Thermal correlation of the spin-½ Heisenberg antiferromagnet in a field on the triangular tube at T = 8

The infinite triangular tube has sites A, B and C in each cell (x). With a bare letter meaning cell 0, the bonds of type 1 are the translates of A–A(1), B–B(1) and C–C(1); those of type 2 are the translates of A–B, A–C and B–C. Each site has Pauli matrices σ = (X, Y, Z), and H is the sum of σᵢ·σⱼ over bonds of type 1, (1/2) σᵢ·σⱼ over bonds of type 2 and −Zᵢ over sites. Bound ⟨Z₁Z₂⟩, where spin 1 is on A and spin 2 is on A(1), in any equilibrium state at temperature T = 8 that has all of H's symmetries.

Bounds are rounded outwards (lower ones down, upper ones up), unless marked "about". Gaps come from the printed numbers.

In equilibrium no local operator a can lower the free energy, which gives the energy–entropy balance ⟨a†[H,a]⟩/T ≥ ⟨a†a⟩ ln(⟨a†a⟩/⟨aa†⟩). The right side is convex, and so at least its tangent (1 + t)⟨a†a⟩ − c⟨aa†⟩ whenever c ≥ eᵗ.

Number the nearby sites 3 = A(−1), 4 = B, 5 = C, 6 = A(2), 7 = B(1), 8 = C(1). Then [H, X₁] = −2iZ₁Y₂ − 2iZ₁Y₃ + 2iY₁Z₂ + 2iY₁Z₃ − iZ₁Y₄ + iY₁Z₄ − iZ₁Y₅ + iY₁Z₅ − 2iY₁ and [H, Z₁] = −2iY₁X₂ − 2iY₁X₃ + 2iX₁Y₂ + 2iX₁Y₃ − iY₁X₄ + iX₁Y₄ − iY₁X₅ + iX₁Y₅, and so on. Symmetry, with complex conjugation, reduces the averages needed below to m₁ = ⟨Z₁Z₂⟩, m₂ = ⟨Z₁⟩, m₃ = ⟨X₁X₂⟩, m₄ = ⟨X₁X₄⟩, m₅ = ⟨Z₁Z₄⟩, m₆ = ⟨Z₁Z₂Z₃⟩, m₇ = ⟨Z₁Z₂Z₄⟩, m₈ = ⟨Z₂Z₃⟩, m₉ = ⟨Z₂Z₄⟩, m₁₀ = ⟨X₂X₃⟩ and m₁₁ = ⟨X₂X₄⟩. Each inequality is scaled to whole numbers.

For a lower bound:
a = X₂ + iY₂ + Z₁X₂ + iZ₁Y₂ has ⟨a†a⟩ = 4 − 4m₁, ⟨aa†⟩ = 4 + 4m₁ + 8m₂ and ⟨a†[H,a]⟩ = −8m₁ + 16m₂ − 32m₃ − 16m₄ − 8m₅ − 8m₆ − 8m₇ + 8m₈ + 8m₉, and with t = 1, c = 11/4 gives 3 + 18m₁ + 24m₂ − 4m₃ − 2m₄ − m₅ − m₆ − m₇ + m₈ + m₉ ≥ 0.
a = X₂ − iY₂ − Z₁X₂ + iZ₁Y₂ has ⟨a†a⟩ = 4 − 4m₁, ⟨aa†⟩ = 4 + 4m₁ − 8m₂ and ⟨a†[H,a]⟩ = 16 − 24m₁ − 16m₂ − 32m₃ − 16m₄ − 8m₅ + 8m₆ + 8m₇ + 8m₈ + 8m₉, and with t = 3/2, c = 9/2 gives 10 + 25m₁ − 38m₂ − 4m₃ − 2m₄ − m₅ + m₆ + m₇ + m₈ + m₉ ≥ 0.
a = X₂ − X₁ − iY₁Z₂ + iZ₁Y₂ has ⟨a†a⟩ = 4 − 4m₁ − 8m₃, ⟨aa†⟩ = 4 + 4m₁ and ⟨a†[H,a]⟩ = 16 − 24m₁ − 48m₃ − 16m₄ − 8m₅ + 8m₈ + 8m₉ + 16m₁₀ + 16m₁₁, and with t = 3/2, c = 9/2 gives 10 + 25m₁ + 14m₃ − 2m₄ − m₅ + m₈ + m₉ + 2m₁₀ + 2m₁₁ ≥ 0.
The positive operator (1 − Z₂Z₄)(1 + Z₁Z₄) gives 1 − m₁ + m₅ − m₉ ≥ 0.
The positive operator (1 − X₂X₃)(1 − Y₂Y₃) gives 1 − m₈ − 2m₁₀ ≥ 0.
Added with weights 11, 7, 5, 23, 5, these make 181 + 475m₁ − 2m₂ − 2m₃ − 46m₄ − 4m₆ − 4m₇ + 18m₈ + 10m₁₁ ≥ 0. As no m exceeds 1 in size, m₁ ≥ −267/475, about −0.562.

For an upper bound:
a = X₂ − X₁Z₂ + iY₁ − iZ₁Y₂ has ⟨a†a⟩ = 4 + 4m₁, ⟨aa†⟩ = 4 − 4m₁ and ⟨a†[H,a]⟩ = −8 − 16m₁ − 16m₃ − 16m₄ − 8m₅ − 8m₈ − 8m₉, and with t = 1/2, c = 5/3 gives −1 − 44m₁ − 6m₃ − 6m₄ − 3m₅ − 3m₈ − 3m₉ ≥ 0.
a = X₂ + X₁ − iY₁Z₂ − iZ₁Y₂ has ⟨a†a⟩ = 4 + 4m₁, ⟨aa†⟩ = 4 − 4m₁ + 8m₃ and ⟨a†[H,a]⟩ = −8m₁ + 16m₂ − 16m₃ − 16m₄ − 8m₅ − 8m₈ − 8m₉, and with t = 1, c = 11/4 gives 3 − 20m₁ + 2m₂ + 20m₃ − 2m₄ − m₅ − m₈ − m₉ ≥ 0.
The positive operator (1 + Z₂Z₄)(1 + Z₁Z₄) gives 1 + m₁ + m₅ + m₉ ≥ 0.
The positive operator (1 + Z₂Z₃)(1 − Z₁Z₃) gives 1 − 2m₁ + m₈ ≥ 0.
Added with weights 7, 2, 22, 22, these make 43 − 370m₁ + 4m₂ − 2m₃ − 46m₄ − m₅ − m₈ − m₉ ≥ 0. As no m exceeds 1 in size, m₁ ≤ 49/185, about 0.265.

Imposing this for every a on k connected sites, at 12 equally spaced t up to ±0.6875, with stationarity and positive density matrices on k + 1 sites, is a semidefinite program. Gaps are relative to the size of a 14-site cluster's uncertified −0.13.
k | shapes of k sites | unknown averages | m₁ ≥ | m₁ ≤ | gap | time
1 | 1 | 5 | −1.000 | 0.918 | 1475% | 0.05 s
2 | 2 | 18 | −0.356 | 0.012 | 283% | 0.2 s
3 | 3 | 102 | −0.227 | −0.054 | 133% | 4 s

At k = 3, the range is [−1.000, 1.000] without the balance inequalities, [−0.580, −0.044] with only the negative t, [−0.228, −0.050] with only the positive t, and [−0.232, −0.052] with four t up to ±0.5625. Leaving out stationarity changes neither end by as much as 0.001. At other temperatures, with the t spaced to suit, it is [−0.036, −0.027] at T = 32, [−0.084, −0.044] at T = 16, [−0.547, −0.016] at T = 4 and [−0.791, 0.038] at T = 2.